The total spin of the ground state of a Heisenberg magnet on a graph of six sites and nine bonds

Site i has spin sᵢ and spin vector Sᵢ (ħ = 1). How large can the total spin of a ground state be, and how much does a larger spin cost?
  (a) H = S₁·S₂ + S₁·S₃ + S₁·S₄ + S₂·S₄ + S₂·S₅ + S₃·S₄ + S₃·S₅ + S₄·S₆ + S₅·S₆, with all spins 1/2
  (b) H = 3S₁·S₂ + 3S₁·S₃ + 3S₁·S₄ + S₂·S₄ + 3S₂·S₅ + S₃·S₄ + 3S₃·S₅ + 2S₄·S₆ + 2S₅·S₆, with all spins 1/2

Bounds are rounded outwards (lower ones down, upper ones up). Percentages come from the rounded numbers as printed.

(a) First take 2a + 2b − c, where a = (1,2)(3,4)(5,6), b = (1,3)(2,5)(4,6), c = (1,6)(2,3)(4,5) are products of singlets (↑↓ − ↓↑)/√2. Between two of them, Sᵢ·Sⱼ is −3/4 or 3/4 times the overlap if their bonds link i to j in an odd or even number of steps, and otherwise 0. So
  ⟨a|H|a⟩ = (3/4)(−1 − 1 − 1) = −9/4
  ⟨a|b⟩ = 1/4, ⟨a|H|b⟩ = (3/16)(−1 − 1 + 1 − 1 − 1 − 1 − 1 − 1 − 1) = −21/16
  ⟨a|c⟩ = 1/4, ⟨a|H|c⟩ = (3/16)(−1 + 1 − 1 + 1 − 1 − 1 + 1 + 1 − 1) = −3/16
  ⟨b|H|b⟩ = (3/4)(−1 − 1 − 1) = −9/4
  ⟨b|c⟩ = 1/4, ⟨b|H|c⟩ = (3/16)(1 − 1 + 1 + 1 − 1 − 1 + 1 − 1 + 1) = 3/16
  ⟨c|H|c⟩ = (3/4)(0) = 0
and ⟨H⟩ = [4·(−9/4) + 8·(−21/16) − 4·(−3/16) + 4·(−9/4) − 4·(3/16)]/[4 + 8·(1/4) − 4·(1/4) + 4 − 4·(1/4) + 1] = −19/6 ≤ −3.1666.

If the spins of two groups of sites add up to p ≥ q, the scalar product of their spin vectors is at least −q(p + 1). Over all pairs of a group with total spin S, Σ Sᵢ·Sⱼ = [S(S+1) − Σ sᵢ(sᵢ+1)]/2. Two groups of sites whose spins add up to p and q have, at total spin S, a scalar product of at least [S(S+1) − p(p+1) − q(q+1)]/2. When a block's field μ equals one of its allowed values of S, S(S+1)/2 − μS is least there. A multiplet of spin 1 or more has a member with Σᵢ Sᵢᶻ ≥ 1. On it, write H as the sum of the left sides in
  (1/4)[S₁·S₂ − (S₁ + S₂)ᶻ] ≥ (1/4)[(2 − 2·(3/4))/2 − 1] = −3/16
  (1/4)[S₁·S₃ − (S₁ + S₃)ᶻ] ≥ −3/16
  (1/4)[S₄·S₆ − (S₄ + S₆)ᶻ] ≥ −3/16
  (1/4)S₅·(S₂ + S₃ + S₆) ≥ −(1/4)·(1/2)·(5/2) = −5/16
  (1/4)[(S₁ + S₅)·(S₂ + S₃) − (S₁ + S₂ + S₃ + S₅)ᶻ] ≥ (1/4)[(2 − 2·2)/2 − 1] = −1/2
  (1/4)[(S₂ + S₆)·(S₄ + S₅) − (S₂ + S₄ + S₅ + S₆)ᶻ] ≥ −1/2
  (1/4)[(S₃ + S₆)·(S₄ + S₅) − (S₃ + S₄ + S₅ + S₆)ᶻ] ≥ −1/2
  (1/4)(S₄ + S₅)·(S₂ + S₃ + S₆) ≥ −(1/4)·1·(5/2) = −5/8
  (1/2)[S₁·S₂ + S₁·S₄ + S₂·S₄] ≥ (1/2)(3/4 − 3·(3/4))/2 = −3/8
  (1/2)[S₁·S₃ + S₁·S₄ + S₃·S₄] ≥ −3/8
  (3/4)Σᵢ Sᵢᶻ ≥ 3/4
The shared terms add up: 1/4 + 1/4 + 1/2 = 1 for S₁·S₂, S₁·S₃, S₂·S₄, S₃·S₄; −1/4 − 1/4 − 1/4 + 3/4 = 0 for S₁ᶻ, S₂ᶻ, S₃ᶻ, S₄ᶻ, S₆ᶻ, S₅ᶻ; 1/4 + 1/4 + 1/4 + 1/4 = 1 for S₄·S₆, S₂·S₅, S₃·S₅, S₅·S₆; 1/2 + 1/2 = 1 for S₁·S₄. So its energy is at least −3.

Every ground state therefore has spin 0, and reaching spin 1 costs at least −3 + 19/6 = 1/6 ≥ 0.1666. Numerically (uncertified) the two energies are −3.198 and −2.408, so that is 21% of the true cost.

(b) First take 3a + 2b + c, where a = (1,2)(3,5)(4,6), b = (1,3)(2,5)(4,6), c = (1,5)(2,4)(3,6). So
  ⟨a|H|a⟩ = (3/4)(−3 − 3 − 2) = −6
  ⟨a|b⟩ = 1/2, ⟨a|H|b⟩ = (3/8)(−3 − 3 − 3 − 3 − 2) = −21/4
  ⟨a|c⟩ = −1/4, ⟨a|H|c⟩ = (−3/16)(−3 + 3 + 3 − 1 + 3 + 1 − 3 − 2 + 2) = −9/16
  ⟨b|H|b⟩ = (3/4)(−3 − 3 − 2) = −6
  ⟨b|c⟩ = 1/4, ⟨b|H|c⟩ = (3/16)(3 − 3 − 3 − 1 − 3 + 1 + 3 − 2 − 2) = −21/16
  ⟨c|H|c⟩ = (3/4)(−1) = −3/4
and ⟨H⟩ = [9·(−6) + 12·(−21/4) + 6·(−9/16) + 4·(−6) + 4·(−21/16) − 3/4]/[9 + 12·(1/2) + 6·(−1/4) + 4 + 4·(1/4) + 1] = −401/52 ≤ −7.7115.

A multiplet of spin 1 or more has a member with Σᵢ Sᵢᶻ ≥ 1. On it, write H as the sum of the left sides in
  (4/3)[S₄·S₆ − (S₄ + S₆)ᶻ] ≥ (4/3)[(2 − 2·(3/4))/2 − 1] = −1
  (2/3)S₁·(S₂ + S₃ + S₄) ≥ −(2/3)·(1/2)·(5/2) = −5/6
  (1/3)S₄·(S₁ + S₆) ≥ −(1/3)·(1/2)·2 = −1/3
  (5/3)S₅·(S₂ + S₃ + S₆) ≥ −(5/3)·(1/2)·(5/2) = −25/12
  (1/3)S₆·(S₄ + S₅) ≥ −1/3
  (4/3)[(S₁ + S₅)·(S₂ + S₃) − (S₁ + S₂ + S₃ + S₅)ᶻ] ≥ (4/3)[(2 − 2·2)/2 − 1] = −8/3
  S₁·S₂ + S₁·S₄ + S₂·S₄ ≥ (3/4 − 3·(3/4))/2 = −3/4
  S₁·S₃ + S₁·S₄ + S₃·S₄ ≥ −3/4
  (4/3)Σᵢ Sᵢᶻ ≥ 4/3
Here 4/3 + 1/3 + 1/3 = 2 for S₄·S₆; −4/3 + 4/3 = 0 for S₄ᶻ, S₆ᶻ, S₁ᶻ, S₅ᶻ, S₂ᶻ, S₃ᶻ; 2/3 + 4/3 + 1 = 3 for S₁·S₂, S₁·S₃; 2/3 + 1/3 + 1 + 1 = 3 for S₁·S₄; 5/3 + 4/3 = 3 for S₂·S₅, S₃·S₅; 5/3 + 1/3 = 2 for S₅·S₆. So its energy is at least −89/12 ≥ −7.4167.

Every ground state therefore has spin 0, and reaching spin 1 costs at least −89/12 + 401/52 = 23/78 ≥ 0.2948. Numerically the two energies are −7.740 and −6.191, so that is 19% of the true cost.